Testing 13 moments of four fermion modes

The c are fermion operators, and n = c†c. Does any state have these means?
  (a) ⟨n₁⟩ = 0.7, ⟨n₂⟩ = 0.5, ⟨n₄⟩ = 0.7, ⟨n₁n₂⟩ = 0, ⟨n₁n₄⟩ = 0.6, ⟨n₃n₄⟩ = 0, ⟨c†₁c₂⟩ = −0.2, ⟨c†₁c₄⟩ = −0.1, ⟨c†₂c₄⟩ = −0.5, ⟨n₁c†₂c₄⟩ = −0.3, ⟨n₁c†₃c₄⟩ = −0.2, ⟨n₄c†₁c₃⟩ = −0.1, ⟨c†₁c†₄c₃c₂⟩ = 0
  (b) ⟨n₁⟩ = 0.5, ⟨n₂⟩ = 0.5, ⟨n₄⟩ = 0.8, ⟨n₁n₂⟩ = 0.1, ⟨n₁n₄⟩ = 0.2, ⟨n₃n₄⟩ = 0.2, ⟨c†₁c₂⟩ = 0.4, ⟨c†₁c₄⟩ = −0.2, ⟨c†₂c₄⟩ = 0.3, ⟨n₁c†₂c₄⟩ = 0.2, ⟨n₁c†₃c₄⟩ = −0.2, ⟨n₄c†₁c₃⟩ = 0.1, ⟨c†₁c†₄c₃c₂⟩ = −0.2
  (c) ⟨n₁⟩ = 0.4, ⟨n₂⟩ = 0.2, ⟨n₄⟩ = 0.9, ⟨n₁n₂⟩ = 0, ⟨n₁n₄⟩ = 0.4, ⟨n₃n₄⟩ = 0.4, ⟨c†₁c₂⟩ = 0.2, ⟨c†₁c₄⟩ = 0, ⟨c†₂c₄⟩ = 0.3, ⟨n₁c†₂c₄⟩ = 0, ⟨n₁c†₃c₄⟩ = 0, ⟨n₄c†₁c₃⟩ = −0.4, ⟨c†₁c†₄c₃c₂⟩ = 0.2
  (d) ⟨n₁⟩ = 0.2, ⟨n₂⟩ = 0.84, ⟨n₄⟩ = 0.32, ⟨n₁n₂⟩ = 0.04, ⟨n₁n₄⟩ = 0.16, ⟨n₃n₄⟩ = 0, ⟨c†₁c₂⟩ = 0.16, ⟨c†₁c₄⟩ = −0.08, ⟨c†₂c₄⟩ = 0.08, ⟨n₁c†₂c₄⟩ = 0.08, ⟨n₁c†₃c₄⟩ = 0, ⟨n₄c†₁c₃⟩ = 0, ⟨c†₁c†₄c₃c₂⟩ = −0.32

(a) For A = x₁·n₁ + x₂·c†₁c₂ + x₃·c†₁c₄ + x₄·c†₃c₄ with real x, every state has ⟨A†A⟩ = xᵀMx ≥ 0 (the G condition). Here Mᵢⱼ is the real part of ⟨Oᵢ†Oⱼ⟩, for the operators O in A. The given means are real, so the adjoint of each operator has the same mean:
  M₁₁ = ⟨n₁⟩; M₁₂ = ⟨c†₁c₂⟩; M₁₃ = ⟨c†₁c₄⟩; M₁₄ = ⟨n₁c†₃c₄⟩
  M₂₂ = ⟨n₂⟩ − ⟨n₁n₂⟩; M₂₃ = ⟨c†₂c₄⟩ − ⟨n₁c†₂c₄⟩; M₂₄ = ⟨c†₁c†₄c₃c₂⟩
  M₃₃ = ⟨n₄⟩ − ⟨n₁n₄⟩; M₃₄ = −⟨n₄c†₁c₃⟩
  M₄₄ = ⟨n₄⟩ − ⟨n₃n₄⟩
With the given numbers, M = [[0.7, −0.2, −0.1, −0.2], [−0.2, 0.5, −0.2, 0], [−0.1, −0.2, 0.1, 0.1], [−0.2, 0, 0.1, 0.7]]. No principal 2 × 2 minor is negative. Completing squares,
  10xᵀMx = (1/5)(−2x₁ + 5x₂ − 2x₃)² + (1/5)(−9x₁ + x₃ + 5x₄)² + (1/2)(7x₁ + 2x₄)² − (69/2)x₁².

The squared forms are independent, so a negative coefficient makes xᵀMx negative for some x, and no state has these means. For example, A = n₁ + c†₁c₂ + 3c†₁c₄ demands ⟨n₁⟩ + ⟨n₂⟩ + 9⟨n₄⟩ + 2⟨c†₁c₂⟩ + 6⟨c†₁c₄⟩ + 6⟨c†₂c₄⟩ − ⟨n₁n₂⟩ − 9⟨n₁n₄⟩ − 6⟨n₁c†₂c₄⟩ ≥ 0, but 0.7 + 0.5 + 9·0.7 + 2·(−0.2) + 6·(−0.1) + 6·(−0.5) − 9·0.6 − 6·(−0.3) = −0.1.

(b) With the given numbers, M = [[0.5, 0.4, −0.2, −0.2], [0.4, 0.4, 0.1, −0.2], [−0.2, 0.1, 0.6, −0.1], [−0.2, −0.2, −0.1, 0.6]]. Completing squares,
  10xᵀMx = (1/4)(4x₁ + 4x₂ + x₃ − 2x₄)² + (x₁ − 3x₃)² + (1/20)(−x₃ + 10x₄)² − (33/10)x₃².

No state has these means: A = 2n₁ − 2c†₁c₂ + c†₁c₄ demands 4⟨n₁⟩ + 4⟨n₂⟩ + ⟨n₄⟩ − 8⟨c†₁c₂⟩ + 4⟨c†₁c₄⟩ − 4⟨c†₂c₄⟩ − 4⟨n₁n₂⟩ − ⟨n₁n₄⟩ + 4⟨n₁c†₂c₄⟩ ≥ 0, but 4·0.5 + 4·0.5 + 0.8 − 8·0.4 + 4·(−0.2) − 4·0.3 − 4·0.1 − 0.2 + 4·0.2 = −0.2.

(c) With the given numbers, M = [[0.4, 0.2, 0, 0], [0.2, 0.2, 0.3, 0.2], [0, 0.3, 0.5, 0.4], [0, 0.2, 0.4, 0.5]]. Completing squares,
  10xᵀMx = (2x₁ + x₂)² + (x₂ + 3x₃ + 2x₄)² + (−2x₃ + x₄)² − 8x₃².

No state has these means: A = n₁ − 2c†₁c₂ + c†₁c₄ demands ⟨n₁⟩ + 4⟨n₂⟩ + ⟨n₄⟩ − 4⟨c†₁c₂⟩ + 2⟨c†₁c₄⟩ − 4⟨c†₂c₄⟩ − 4⟨n₁n₂⟩ − ⟨n₁n₄⟩ + 4⟨n₁c†₂c₄⟩ ≥ 0, but 0.4 + 4·0.2 + 0.9 − 4·0.2 − 4·0.3 − 0.4 = −0.3.

(d) With the given numbers, M = [[0.2, 0.16, −0.08, 0], [0.16, 0.8, 0, −0.32], [−0.08, 0, 0.16, 0], [0, −0.32, 0, 0.32]]. Completing squares,
  25xᵀMx = 8(−x₂ + x₄)² + (−x₁ + 2x₃)² + 4(x₁ + x₂)² + 8x₂².

No square has a negative coefficient, which proves nothing by itself. But the means are those of −|1100⟩ − 2|1001⟩ + 4|0110⟩ − 2|0101⟩ (created in the order of the modes), of squared norm 25.